Lowest level of an octomino with free and hard walls

A B ·
C D E
F G H

In the union of these 8 unit squares, a particle has the energy ∫|∇ψ|² + ∮αψ², so that ∂ψ/∂n + αψ = 0 on the boundary. Here α = ∞ (hard, ψ = 0) along the bottom of FGH and the top of AB; and α = 0 (free, or Neumann) on every other wall. Bound the lowest eigenvalue λ, in the continuum. Which shared edges matter most to the lower bound?

Bounds are rounded outwards (lower ones down, upper ones up). Gaps and losses come from the printed bounds.

Along a straight run of squares, the energy per unit probability is at least the lowest level of an interval with the same length and end coefficients.

direction | runs | length | α at the ends | level ≥
along x | AB | 2 | 0, 0 | 0
along x | CDE, FGH | 3 | 0, 0 | 0
along y | ACF, BDG | 3 | ∞, ∞ | 1.0966
along y | EH | 2 | 0, ∞ | 0.6168

No square's two runs are cheaper than E's, so slicing gives λ ≥ 0.6168.

From above, try a piecewise bilinear ψ with these corner values:

 0  0  0  ·
10 11 15 20
10 11 13 14
 0  0  0  0

Summed over A to H, ∫|∇ψ|² = (664 + 1054 + 6 + 64 + 166 + 664 + 874 + 1096)/6 = 2294/3 and ∫ψ² = (1324 + 2044 + 3972 + 5656 + 8728 + 1324 + 1732 + 2188)/36 = 6742/9. So λ ≤ 3441/3371 ≤ 1.021.

Hersch's method gives each shared edge its own number p, and adds p∫ψ² over that edge to the energy on one side and −p∫ψ² on the other, which changes nothing in total. Each square then separates into intervals with these Robin coefficients at their ends (α at walls), and λ is at least the lowest square's level. The table gives each interval's two coefficients and its ground state, with rounded constants and coordinates measured within the square, and adds up the exact levels, each rounded down.

square | x ends: ground state | y ends: ground state | level ≥
A | (0, −0.179): cosh(0.436x) | (−0.597, ∞): sin(1.06(1−y)) | −0.1903 + 1.1160 = 0.9257
B | (0.179, 0): cos(0.411(1−x)) | (−0.734, ∞): sin(0.870(1−y)) | 0.1688 + 0.7568 = 0.9256
C | (0, −0.147): cosh(0.393x) | (0.593, 0.597): cos(1.04y − 0.52) | −0.1545 + 1.0808 = 0.9263
D | (0.147, −0.39): cosh(0.571x + 0.26) | (0.668, 0.734): cos(1.12y − 0.54) | −0.3262 + 1.2518 = 0.9256
E | (0.39, 0): cos(0.587(1−x)) | (0.729, 0): cos(0.763(1−y)) | 0.3441 + 0.5818 = 0.9259
F | (0, −0.188): cosh(0.448x) | (∞, −0.593): sin(1.06y) | −0.2004 + 1.1262 = 0.9258
G | (0.188, −0.164): sinh(0.0823x + 0.47) | (∞, −0.668): sin(0.966y) | −0.0068 + 0.9323 = 0.9255
H | (0.164, 0): cos(0.394(1−x)) | (∞, −0.729): sin(0.878y) | 0.1554 + 0.7702 = 0.9256

Hence λ ≥ 0.9255, set by G. Subdividing tightens this. Each row below uses the optimal p on its grid for the lower bound, and Rayleigh–Ritz with piecewise biquadratic functions for the upper one. Graded parts grow as 1:3:5:… from both ends.

parts per side | numbers p | functions | lower | upper | gap/upper | time
1 | 10 | 33 | 0.9258 | 0.9367 | 1.2% | 10 ms
2 equal | 52 | 131 | 0.9300 | 0.9346 | 0.49% | 20 ms
4 graded | 232 | 519 | 0.9325 | 0.9339 | 0.15% | 40 ms
8 graded | 976 | 2063 | 0.93335 | 0.93368 | 0.035% | 0.1 s
16 graded | 4000 | 8223 | 0.933572 | 0.933657 | 0.0091% | 0.6 s

The undivided squares give 0.9258 with optimal p. Here one edge at a time is held at p = 0, a plain Neumann cut, and the others are re-optimized.

edge | size of its best p | λ ≥ | loss
E–H | 0.73 | 0.6882 | 0.2376
D–E | 0.39 | 0.7621 | 0.1637
B–D | 0.73 | 0.7905 | 0.1353
D–G | 0.67 | 0.8308 | 0.0950
A–C | 0.60 | 0.8367 | 0.0891
C–F | 0.59 | 0.8368 | 0.0890
C–D | 0.15 | 0.9192 | 0.0066
G–H | 0.16 | 0.9234 | 0.0024
F–G | 0.19 | 0.9235 | 0.0023
A–B | 0.18 | 0.9238 | 0.0020